Freezing one spin at a time: a lower bound for an 11-site piece of the triangular lattice in the attractive Hubbard model

The sites, with one orbital each, lie on a triangular grid:

 1   2       3   4   5
   6   7   8       9
            10  11

The 14 nearest-neighbour bonds are 1–2, 3–4–5, 6–7–8, 10–11, 1–6, 2–6, 2–7, 3–8, 4–9, 5–9, 8–10 and 9–11. The Hamiltonian is H = −t Σ hᵢⱼ + U Σ nᵢ↑nᵢ↓, where hᵢⱼ = Σσ (c†ᵢσ cⱼσ + h.c.) hops along a bond. Here t = 1 and U = −4, so energies are in units of t.

We bound E₀, the lowest energy of this finite lattice model with six electrons, from below using only 11×11 matrices.

Bounds are rounded outwards (lower ones down, upper ones up), unless marked “about”. Gaps and percentages come from the printed numbers.

The one-electron levels are −2.698, −2.388, −1.506, −1.031, −0.084, 0.476, 1 (twice), 1.394, 1.649 and 2.189, so six free electrons close a shell below a gap of 0.475. Minimizing the one-body part and the interaction separately gives about −25.18. From above, the best determinant found gives −17.418 and a Lanczos vector of spin 0 over 27,225 determinants gives E₀ ≤ −18.793, a correlation energy of 1.375.

Every multiplet has a state with three electrons of each spin. Write H = H↑ + H↓, where H↑ has the up spins' one-body terms and half of the interaction. The down electrons don't move in H↑ (a Falicov–Kimball model), so its minimum is found by freezing them on three sites, lowering those by 2, and filling the lowest three levels. H↓ has the same minimum. There are 165 patterns, in 129 symmetry classes, and all were bounded in interval arithmetic in <0.01 s. These are the lowest eight and the highest two. A bond is cut if just one of its ends holds a frozen electron.

frozen on | equivalent patterns | bonds cut | moving electrons there | energy ≥
{2, 8, 9} | 2 | 9 | 1.98 | −9.7016
{2, 4, 8} | 2 | 9 | 1.98 | −9.6595
{2, 5, 8} | 2 | 8 | 1.93 | −9.5583
{2, 4, 10} | 2 | 8 | 1.96 | −9.5523
{1, 8, 9} | 1 | 8 | 1.92 | −9.5316
{2, 9, 10} | 2 | 8 | 1.96 | −9.5097
{1, 4, 8} | 1 | 8 | 1.93 | −9.4917
{7, 8, 9} | 1 | 7 | 1.85 | −9.4909
{4, 5, 9} | 1 | 2 | 1.42 | −8.5985
{1, 2, 6} | 1 | 2 | 1.16 | −8.4886

With {2, 8, 9} frozen, the filled levels are −3.615, −3.310 and −2.777, and the next is −1.132. No pattern cuts more than its nine bonds. Before rounding, the filled levels add up to the table's first energy, so E₀ ≥ 2×(−9.7016) = −19.4032. That closes 90% of the distance from −25.18 to the upper bound and leaves 44% of the correlation energy.

Nothing yet makes the frozen and the moving electrons share one density, as the two spins do at Sᶻ = 0 in any multiplet. Adding Σ wᵢ(nᵢ↑ − nᵢ↓) to H↑ and subtracting it from H↓ leaves H unchanged, and keeps the halves mirror images. A moving electron now pays wᵢ and a frozen one −wᵢ. The table gives mean densities per spin and site for the pattern above, each rounded on its own, and tuned values of w, with w₁ = 0.

equivalent sites | frozen | moving | trial state | w
1 | 0 | 0.13 | 0.17 | 0
2, 6 | 1/2 | 0.39 | 0.34 | −0.29
3 | 0 | 0.10 | 0.14 | −0.15
4 | 0 | 0.15 | 0.34 | −0.63
5 | 0 | 0.13 | 0.25 | −0.41
7 | 0 | 0.16 | 0.20 | −0.13
8 | 1 | 0.74 | 0.54 | −0.67
9 | 1 | 0.65 | 0.36 | −0.65
10 | 0 | 0.10 | 0.25 | −0.33
11 | 0 | 0.07 | 0.08 | −0.09

lowest patterns now | bonds cut | filled levels' sum ≥ | Σw over the pattern | energy ≥
{2, 5, 8} | 8 | −10.8459 | −1.37 | −9.4759
{4, 7, 11} | 8 | −10.3258 | −0.85 | −9.4758
{1, 2, 8} | 6 | −10.4348 | −0.96 | −9.4748
{3, 7, 11} | 7 | −9.8447 | −0.37 | −9.4747
{4, 7, 10} | 8 | −10.5644 | −1.09 | −9.4744
{2, 4, 10} | 8 | −10.7239 | −1.25 | −9.4739

So E₀ ≥ 2×(−9.4759) = −18.9518, and the gap shrinks by 74%, to 12% of the correlation energy. For other U and electron numbers N the same steps give:

U | N | a lowest pattern at w = 0 | bonds cut | E₀ ≥ | with tuned w | E₀ ≤ (determinant)
0.5 | 6 | {1, 3, 11} | 6 | −12.960 | −12.785 | −12.739
2 | 6 | {1, 3, 11} | 6 | −12.436 | −11.917 | −11.448
4 | 6 | {1, 3, 11} | 6 | −11.977 | −11.296 | −10.093
8 | 6 | {1, 10, 11} | 4 | −11.586 | −10.894 | −8.301
16 | 6 | {1, 10, 11} | 4 | −11.279 | −10.616 | −7.262
−4 | 2 | {2} | 3 | −6.990 | −6.866 | −6.335
−4 | 4 | {2, 4} | 6 | −13.578 | −13.289 | −12.165
−4 | 8 | {2, 4, 8, 11} | 11 | −24.483 | −24.117 | −22.211
−4 | 10 | {1, 3, 7, 9, 10} | 12 | −28.683 | −28.267 | −26.212
−4 | 12 | {1, 3, 5, 7, 10, 11} | 11 | −32.276 | −31.572 | −29.844